Ising model on the fcc lattice, with J₁, J₂, J₃ and Y

The infinite fcc lattice consists of the integer points (x, y, z) with x + y + z even, with metric R² = x² + y² + z². Each site has a spin σ = ±1, and H = Σ J σᵢσⱼ + Σ Y σᵢσⱼσₖσₗ, counting each pair once, with couplings labelled by symmetry class. Y acts on every image of the tetrahedron (0,0,0), (2,0,0), (1,1,0), (1,0,1) (12 per site).

class | R² | example | pairs per site
1 | 2 | (0,0,0) to (1,1,0) | 6
2 | 4 | (0,0,0) to (2,0,0) | 3
3 | 6 | (0,0,0) to (2,1,1) | 12

Bound the ground-state energy per site, E₀, for (J₁, J₂, J₃, Y) = (−4, −1, 2, 1), (−2, 2, −1, 1), (5, −5, −5, 1), (4, 3, 1, −1) and (20, 7, −12, 8).

With spatial averages C = ⟨σᵢσⱼ⟩ and U = ⟨σᵢσⱼσₖσₗ⟩, the energy per site is E = 6J₁C₁ + 3J₂C₂ + 12J₃C₃ + 12YU. An inequality that holds in every state of a small cluster can be averaged over all the cluster's symmetry images. That makes it a linear constraint on these moments in any configuration, periodic or not. Below, a, b, c, … are the values on a cluster's sites, in order, and brackets give the classes of their pairs. Each step adds a constraint that the last optimum violates, and minimizes E again. The steps were picked from a wider search, with the final certificate known.

For (−4, −1, 2, 1), E = −24C₁ − 3C₂ + 24C₃ + 12U. Term by term, E ≥ −63 at the moments (C₁, C₂, C₃, U) = (1, 1, −1, −1).
On the triangle a (0,0,0), b (1,1,0), c (−1,0,1) [ab, ac in class 1; bc in 3], ⟨(b+c−a)²⟩ = 3 − 4C₁ + 2C₃ ≥ 1, as the sum is odd, so L₁ = 1 − 2C₁ + C₃ ≥ 0. It was −2 at the last optimum; now linear programming gives E ≥ −39 at (0, 1, −1, −1).
On the equilateral triangle a (1,2,−1), b (0,0,0), c (2,1,1) [all pairs in class 3], (a+b+c)² ≥ 1 gives L₂ = 1 + 3C₃ ≥ 0. It was −2; now E ≥ −31 at (1/3, 1, −1/3, −1).
On (0,0,0), (2,0,0), (0,1,1) [ac in 1; ab in 2; bc in 3], (b+c−a)² ≥ 1 gives L₃ = 1 − C₁ − C₂ + C₃ ≥ 0. It was −2/3; now E ≥ −29 at (1/3, 1/3, −1/3, −1).
On the tetrahedron a (0,0,0), b (2,0,0), c (1,1,0), d (1,0,1) [ac, ad, bc, bd, cd in 1; ab in 2; abcd in U], ⟨(1−a)(1−b)(1+c)(1+d) + (1+a)(1+b)(1−c)(1−d)⟩ = 2 − 6C₁ + 2C₂ + 2U, so L₄ = 1 − 3C₁ + C₂ + U ≥ 0. It was −2/3; now E ≥ −51/2 at (1/6, 1/2, −1/3, −1).
On the tetrahedron a (0,0,0), b (2,0,0), c (1,1,0), d (1,0,1), add these lines, whose means follow the arrows:
  −cd → −C₁
  −ab → −C₂
  abcd → U
Over 2⁴ states the least sum is −1, so L₅ = 1 − C₁ − C₂ + U ≥ 0. It was −2/3; now E ≥ −21 at (1/3, 1/3, −1/3, −1/3).
The certificate is E + 21 = (3/2)L₁ + (15/2)L₂ + (9/2)L₄ + (15/2)L₅, in which no term is negative. From above, a search of periodic cells suggests σ = −1 only where z ≡ 0, 1 mod 4 (4-site cell). Per cell 8 of 24, 4 of 12 and 32 of 48 pairs are antiparallel, which matches the optimum, so E₀ = −21.
Relative to the ordering energy (a uniformly random configuration’s energy minus this one’s), 21, the gap went 200%, 86%, 48%, 38%, 21%, 0, and dropping one constraint reopens it to 71% (L₂), 29% (L₄) or 21% (L₅). Dropping just L₁ costs nothing. For general couplings the multipliers are (−6J₁ − 3J₂ − 24Y)/2 on L₁, (2J₁ + J₂ + 8J₃ + 8Y)/2 on L₂, (3J₂ + 12Y)/2 on L₄ and (12Y − 3J₂)/2 on L₅. Varying J₂ alone, the proof holds for −4 ≤ J₂ ≤ 0.

For (−2, 2, −1, 1), E = −12C₁ + 6C₂ − 12C₃ + 12U. With L₁ to L₅, E ≥ −26 at (−1/3, −1, 1, −1).
On (0,0,0), (2,0,0), (1,2,1) [ab in 2; ac, bc in 3], (a+b−c)² ≥ 1 gives L₆ = 1 + C₂ − 2C₃ ≥ 0. It was −2; now E ≥ −18 at (0, 0, 1/2, −1).
On a (0,0,0), b (1,1,0), c (2,1,1), d (1,2,1), e (0,0,2) [ab, bc, bd, cd in 1; ae in 2; ac, ad, be, ce, de in 3], ⟨(b+c+d−a−e)²⟩ = 5 + 4C₁ + 2C₂ − 10C₃ ≥ 1, so L₇ = 2 + 2C₁ + C₂ − 5C₃ ≥ 0. It was −1/2; now E ≥ −84/5 at (0, 0, 2/5, −1).
On the regular octahedron a (1,0,−1), b (1,−1,0), c (0,0,0), d (2,0,0), e (1,1,0), f (1,0,1), add:
  ab + ac + ad + ae + bc + bd + bf + ce + cf + de + df + ef → 12C₁
  4(af + be + cd) → 12C₂
  5(abcd + abce + abcf + abde + abdf + acde + acef + adef + bcdf + bcef + bdef + cdef) → 60U
Over 2⁶ states the least sum is −12, so L₈ = 1 + C₁ + C₂ + 5U ≥ 0. It was −4; now E ≥ −66/5 at (1/3, 1/3, 3/5, −1/3).
On a (1,0,−1), b (1,−1,0), c (0,0,0), d (2,0,0), e (0,1,1), f (2,1,1), add:
  ab + ac + ad + bc + bd → 5C₁
  2ef − cd → C₂
  −2(ae + af + be + bf + cf + de) → −12C₃
  abcd → U
Over 2⁶ states the least sum is −5, so L₉ = 5 + 5C₁ + C₂ − 12C₃ + U ≥ 0. It was −8/15; now E ≥ −38/3 at (1/3, 1/3, 5/9, −1/3).
The certificate is E + 38/3 = (11/2)L₄ + (4/3)L₅ + (5/6)L₈ + L₉. Take σ = −1 only where 3x + 5y − z ≡ 0 mod 12 (6-site cell). Per cell 12 of 36, 6 of 18 and 16 of 72 pairs are antiparallel, which matches the optimum, so E₀ = −38/3.
Relative to the ordering energy, 38/3, the gap went 105%, 42%, 33%, 4.2%, 0, and dropping one constraint reopens it to 48% (L₄), 11% (L₅), 26% (L₈) or 4.2% (L₉). The simpler choice of σ = −1 only where x + y − z ≡ 0 mod 4 (2-site cell, L1₁ order) has moments (0, −1, 0, 0), so the certificate's nonzero terms are L₅ = 2 and L₉ = 4, and it lies (4/3)·2 + 4 = 20/3 above the lower bound.

For (5, −5, −5, 1), E = 30C₁ − 15C₂ − 60C₃ + 12U. With L₁ to L₉, E ≥ −257/5 at (−1, 1, 1/15, −1/5).
On (2,0,0), (1,1,0), (0,−1,1) [ab in 1; ac, bc in 3], (a+b−c)² ≥ 1 gives L₁₀ = 1 + C₁ − 2C₃ ≥ 0. It was −2/15; now E ≥ −49 at (−1/3, 1, 1/3, −1/3).
On the sites of L₃, (a−b+c)² ≥ 1 gives L₁₁ = 1 + C₁ − C₂ − C₃ ≥ 0. It was −2/3; now E ≥ −39 at (1/15, 3/5, 7/15, −1/3).
On a (0,−1,−1), b (0,0,0), c (2,0,0), d (1,1,0), e (1,0,1), add:
  2ab + cd + ce + de − (bd + be) → 3C₁
  −bc → −C₂
  −2(ac + ad + ae) → −6C₃
  bcde → U
Over 2⁵ states the least sum is −3, so L₁₂ = 3 + 3C₁ − C₂ − 6C₃ + U ≥ 0. It was −8/15; now E ≥ −34 at (0, 2/3, 1/3, −1/3).
The certificate is E + 34 = 2L₅ + (1/8)L₈ + (15/4)L₁₁ + (75/8)L₁₂. Take σ = +1 only where 2x + z ≡ 0 mod 4 (4-site cell, D0₂₂ order). Per cell 12 of 24, 2 of 12 and 16 of 48 pairs are antiparallel, which matches the optimum, so E₀ = −34.
Relative to the ordering energy, 34, the gap went 51%, 44%, 15%, 0, and dropping one constraint reopens it to 5.9% (L₅), 1.5% (L₈), 4.9% (L₁₁) or 15% (L₁₂). As C₃ = 1/3 − (1/6)L₅ + (1/12)L₈ + (1/2)L₁₁ − (1/4)L₁₂, any configuration within ε of E₀ has 1/3 − (1/12)ε ≤ C₃ ≤ 1/3 + (2/3)ε.

For (4, 3, 1, −1), E = 24C₁ + 9C₂ + 12C₃ − 12U. With L₁ to L₁₂, E ≥ −49 at (−1, −1, −1/3, 1).
On (0,0,0), (2,0,0), (1,1,0) [ac, bc in 1; ab in 2], (a+b+c)² ≥ 1 gives L₁₃ = 1 + 2C₁ + C₂ ≥ 0. It was −2; now E ≥ −89/3 at (−7/9, 5/9, −1/3, 1).
On (0,0,0), (1,1,0), (1,0,1) [all pairs in class 1], (a+b+c)² ≥ 1 gives L₁₄ = 1 + 3C₁ ≥ 0. It was −4/3; now E ≥ −27 at (−1/3, −1/3, −1/3, 1).
On a (2,1,−1), b (0,0,0), c (0,2,0), d (1,0,1), e (2,1,1) [bd, de in 1; ae, bc in 2; ab, ac, ad, be, cd, ce in 3], ⟨(a+b+c+d+e)²⟩ = 5 + 4C₁ + 4C₂ + 12C₃ ≥ 1, so L₁₅ = 1 + C₁ + C₂ + 3C₃ ≥ 0. It was −2/3; now E ≥ −73/3 at (−1/3, −1/3, −1/9, 1).
On a (1,0,−1), b (1,−1,0), c (0,0,0), d (2,0,0), e (1,1,0), f (1,0,1), g (0,1,1), add:
  2(ab + ad + bd + cg + eg + fg) + ac + ae + bc + bf + de + df → 18C₁
  2(af + be + cd) → 6C₂
  2(ag + bg + dg) → 6C₃
  −(abce + abcf + acde + adef + bcdf + bdef) − 2(acef + bcef + cdef) → −12U
Over 2⁷ states the least sum is −6, so L₁₆ = 1 + 3C₁ + C₂ + C₃ − 2U ≥ 0. It was −22/9; now E ≥ −75/8 at (−1/3, −1/24, −5/24, −1/8).
On the sites of L₄, ⟨(1−a)(1−b)(1−c)(1−d) + (1+a)(1+b)(1+c)(1+d)⟩ = 2 + 10C₁ + 2C₂ + 2U, so L₁₇ = 1 + 5C₁ + C₂ + U ≥ 0. It was −5/6; now E ≥ −9 at (0, −1, 0, 0).
The certificate is E + 9 = (3/20)L₈ + (9/5)L₁₅ + (33/5)L₁₆ + (9/20)L₁₇. Take σ = −1 only where x + y − z ≡ 0 mod 4 (2-site cell, L1₁ order). Per cell 6 of 12, 6 of 6 and 12 of 24 pairs are antiparallel, which matches the optimum, so E₀ = −9.
Relative to the ordering energy, 9, the gap went 444%, 230%, 200%, 170%, 4.2%, 0, and dropping one constraint reopens it to 15% (L₁₅), 170% (L₁₆) or 4.2% (L₁₇). Dropping just L₈ costs nothing. As C₁ = −(1/5)L₈ + (1/10)L₁₅ − (3/10)L₁₆ + (2/5)L₁₇, any configuration within ε of E₀ has −(4/3)ε ≤ C₁ ≤ (8/9)ε.

For (20, 7, −12, 8), E = 120C₁ + 21C₂ − 144C₃ + 96U. With L₁ to L₁₇, E ≥ −87 at (−1/5, 1/5, 1/3, −1/5).
On a (1,0,−1), b (0,1,−1), c (1,−1,0), d (0,0,0), e (2,0,0), f (−1,1,0), g (1,1,0), k (0,2,0), l (0,−1,1), m (−1,0,1), o (1,0,1), p (0,1,1), r (2,1,1), s (1,2,1), t (0,0,2), u (1,1,2), add:
  6(lm + lt + mt) + 5(ac + bf + cd + ce + co + df + fk + fp + ou + pu + ru + su) + 4(ae + bk + dl + dm + lo + mp + ot + pt + rs) + 3(ad + ag + bd + bg + eg + eo + gk + gr + gs + kp + or + ps) → 150C₁
  4(cg + fg + gu) + 3(ao + bp + de + dk + os + pr) → 30C₂
  −4(af + ak + al + ap + ar + bc + be + bm + bo + bs + cr + dr + ds + el + ep + es + eu + fs + gl + gm + gt + km + ko + kr + ku + rt + st) − 8(cm + cp + ct + du + fl + fo + ft + lu + mu) → −180C₃
  4(acdg + adeg + aego + bdfg + bdgk + bgkp + cego + dlmo + dlmp + dlot + dmpt + fgkp + gors + goru + gprs + gpsu + lopt + mopt) + 3(acde + acdo + aceo + adgo + bdfk + bdfp + bdgp + bfkp + cdeo + dego + dfkp + dgkp + gopr + gops + opru + opsu + orsu + prsu) + 2(aceg + bfgk + cdgo + dfgp + dlmt + dlop + dmop + dopt + gopu + grsu + lmot + lmpt) → 150U
Over 2¹⁶ states the least sum is −90, so L₁₈ = 3 + 5C₁ + C₂ − 6C₃ + 5U ≥ 0. It was −4/5; now E ≥ −291/4 at (−1/4, 1/4, 1/3, 0).
On the sites of L₁₈, add:
  6(dg + do + dp + go + gp + op) + 3(ac + ae + bf + bk + ce + fk + lm + lt + mt + rs + ru + su) + ad + ag + bd + bg + cd + co + df + dl + dm + eg + eo + fp + gk + gr + gs + kp + lo + mp + or + ot + ou + ps + pt + pu → 96C₁
  −2(af + ak + al + ar + bc + be + bm + bs + cm + cr + ct + el + es + eu + fl + fs + ft + km + kr + ku + lu + mu + rt + st) − 4(ap + bo + cp + dr + ds + du + ep + fo + gl + gm + gt + ko) → −96C₃
  acde + acdg + acdo + aceg + aceo + adeg + adgo + aego + bdfg + bdfk + bdfp + bdgk + bdgp + bfgk + bfkp + bgkp + cdeo + cdgo + cego + dego + dfgp + dfkp + dgkp + dlmo + dlmp + dlmt + dlop + dlot + dmop + dmpt + dopt + fgkp + gopr + gops + gopu + gors + goru + gprs + gpsu + grsu + lmot + lmpt + lopt + mopt + opru + opsu + orsu + prsu → 48U
Over 2¹⁶ states the least sum is −48, so L₁₉ = 1 + 2C₁ − 2C₃ + U ≥ 0. It was −1/6; now E ≥ −2055/29 at (−5/29, −3/29, 9/29, −1/29).
On a (1,0,−1), b (0,1,−1), c (2,1,−1), d (1,2,−1), e (1,−1,0), f (0,0,0), g (2,0,0), k (−1,1,0), l (0,2,0), m (2,2,0), o (1,0,1), p (0,1,1), r (2,1,1), s (1,2,1), t (1,1,2), add:
  2(ae + bk + ef + eg + eo + fk + kl + kp + ot + pt + rt + st) + ag + bl + cd + cm + dm + rs − (ac + bd + cg + dl + mr + ms) − 2(ab + gr + ls) → 18C₁
  2(ao + bp + fg + fl + os + pr) + ad + bc + cr + ds + gm + lm → 18C₂
  −(al + ar + bg + bs + gs + lr) − 2(ak + ap + be + bo + ce + cf + co + df + dk + dp + ep + er + fr + fs + ft + gp + gt + ko + ks + lo + lt + mo + mp + mt) → −54C₃
  as + br + gl − (ek + et + kt) → 0, in a further class 4, with R² = 8
Over 2¹⁵ states the least sum is −18, so L₂₀ = 1 + C₁ + C₂ − 3C₃ ≥ 0. It was −6/29; now E ≥ −768/11 at (−2/11, 0, 3/11, −1/11).
On the sites of L₁₈, add:
  2(ac + ad + ae + ag + bd + bf + bg + bk + cd + ce + co + df + dg + dl + dm + do + dp + eg + eo + fk + fp + gk + go + gp + gr + gs + kp + lm + lo + lt + mp + mt + op + or + ot + ou + ps + pt + pu + rs + ru + su) → 84C₁
  ao + bp + cg + de + dk + dt + fg + gu + lp + mo + os + pr → 12C₂
  −2(af + ak + al + ap + ar + bc + be + bm + bo + bs + cm + cp + cr + ct + dr + ds + du + el + ep + es + eu + fl + fo + fs + ft + gl + gm + gt + km + ko + kr + ku + lu + mu + rt + st) → −72C₃
  acdg + acdo + adeg + adgo + aego + bdfg + bdfp + bdgk + bdgp + bgkp + cdeo + cdgo + cego + dego + dfgp + dfkp + dgkp + dlmo + dlmp + dlop + dlot + dmop + dmpt + dopt + fgkp + gopr + gops + gopu + gors + goru + gprs + gpsu + lopt + mopt + opru + opsu → 36U
Over 2¹⁶ states the least sum is −36, so L₂₁ = 3 + 7C₁ + C₂ − 6C₃ + 3U ≥ 0. It was −2/11; now E ≥ −209/3 at (−1/9, 1/9, 1/3, −1/9).
The certificate is E + 209/3 = (31/2)L₁₈ + 16L₁₉ + (14/3)L₂₀ + (5/6)L₂₁. Take σ = +1 only where x − z ≡ 0 mod 3 (3-site cell). Per cell 10 of 18, 4 of 9 and 12 of 36 pairs are antiparallel, which matches the optimum, so E₀ = −209/3.
Relative to the ordering energy, 209/3, the gap went 25%, 4.4%, 1.7%, 0.22%, 0, and dropping one constraint reopens it to 7.7% (L₁₈), 1.4% (L₁₉), 1.0% (L₂₀) or 0.22% (L₂₁). For general couplings the multipliers are (J₂ + 8Y − 2J₁)/2 on L₁₈, −2J₁ − 8J₂ − 12J₃ − 4Y on L₁₉, (2J₂ − 4J₁ − 12J₃ − 8Y)/3 on L₂₀ and (14J₁ + 11J₂ + 24J₃ − 8Y)/6 on L₂₁. Varying J₂ alone, the proof holds for 72/11 ≤ J₂ ≤ 9.

The searches whose results were kept took 8 s.